Anticommutation bounds for Ising bonds with mixed axes in a field on a butterfly with four outer sites

With Pauli matrices X, Y, Z on 8 sites, H is the sum of
3XᵢXⱼ on i–j = 1–4, 1–6, 2–4, 2–7, 2–8, 3–5, 3–7, 4–6
3ZᵢZⱼ on i–j = 1–2, 1–3, 1–5, 2–3, 4–8
−2Zᵢ on every site
Bound its lowest eigenvalue E₀.

Bounds, including those on the stars' eigenvalues, are rounded outwards (lower ones down, upper ones up). Percentages come from the printed bounds.

The 21 terms alone give E₀ ≥ −13×3 − 8×2 = −55. If strings P anticommute in pairs, (Σ cP)² = Σ c². Split H into such groups, and add up their minima:
  3X₁X₄ + 3Z₁Z₂ ≥ −√18
  3X₁X₆ + 3Z₁Z₅ ≥ −√18
  3X₂X₄ − 2Z₂ ≥ −√13
  3X₂X₇ − 2Z₇ ≥ −√13
  3X₂X₈ + 3Z₄Z₈ ≥ −√18
  3X₃X₅ + 3Z₁Z₃ ≥ −√18
  3X₃X₇ + 3Z₂Z₃ ≥ −√18
  3X₄X₆ − 2Z₄ ≥ −√13
  the 5 terms left, one by one, ≥ −10
So E₀ ≥ −5×√18 − 3×√13 − 5×2 ≥ −42.030.

Halving some terms between two groups does better:
  1.5X₁X₄ − 2Z₁ ≥ −2.5
  1.5X₁X₄ − 2Z₄ ≥ −2.5
  3X₁X₆ + 3Z₁Z₃ ≥ −√18
  3X₂X₄ + 3Z₁Z₂ ≥ −√18
  3X₂X₇ + 3Z₂Z₃ ≥ −√18
  1.5X₂X₈ − 2Z₂ ≥ −2.5
  1.5X₂X₈ − 2Z₈ ≥ −2.5
  1.5X₃X₅ + 3Z₁Z₅ ≥ −√11.25
  1.5X₃X₅ − 2Z₅ ≥ −2.5
  1.5X₃X₇ − 2Z₃ ≥ −2.5
  1.5X₃X₇ − 2Z₇ ≥ −2.5
  1.5X₄X₆ + 3Z₄Z₈ ≥ −√11.25
  1.5X₄X₆ − 2Z₆ ≥ −2.5
So E₀ ≥ −8×2.5 − 3×√18 − 2×√11.25 ≥ −39.437.

Or split H into stars, each with the field on a site and half of each of its bonds. Their lowest eigenvalues are at least −7.159 for {1}, −6.727 for {2}, −5.831 for {3}, −5.701 for {4}, −3.808 for {5,8} and −3.606 for {6,7}, so E₀ ≥ −40.246.

From above, take a stabilizer state with Z₁ = +1 and X₂X₄ = X₂X₇ = X₂X₈ = X₃X₅ = X₃X₇ = X₄X₆ = −1. The other 14 terms average 0, as each anticommutes with one of these (X₁X₄ with Z₁, X₁X₆ with Z₁, Z₁Z₂ with X₂X₄, Z₁Z₃ with X₃X₅, Z₁Z₅ with X₃X₅, Z₂Z₃ with X₂X₄, Z₄Z₈ with X₂X₄, Z₂ with X₂X₄, …). So E₀ ≤ −6×3 − 2 = −20.

Diagonalization certifies −24.71034 ≤ E₀ ≤ −24.71033. Relative to that upper bound, the groups are 60% off, the stars 63% and the stabilizer state 19%. A moment bound minimizes ⟨H⟩ requiring only ⟨O†O⟩ ≥ 0, for O in the span of 1 and:
  the 24 single Paulis (92 moments after symmetry): E₀ ≥ −32.237, 30% off
  the 21 terms, knowing only which anticommute (Lovász): E₀ ≥ −39.205, 59% off
  the terms, with their true products (167 moments): E₀ ≥ −26.490, 7.2% off
  + all strings on a site or bond (1205 moments, 0.8 s): E₀ ≥ −24.858, 0.60% off
  + products of touching terms (1474 moments, 2 s): E₀ ≥ −24.752, 0.17% off
  + products of any two terms (3085 moments, 14 s): E₀ ≥ −24.71034, <0.001% off

Uncertified means of each type of term:
term | Lovász | last relaxation | a ground state
XX | −0.612 | −0.554 | −0.554
ZZ | −0.791 | −0.384 | −0.384
Z | 0.791 | 0.354 | 0.354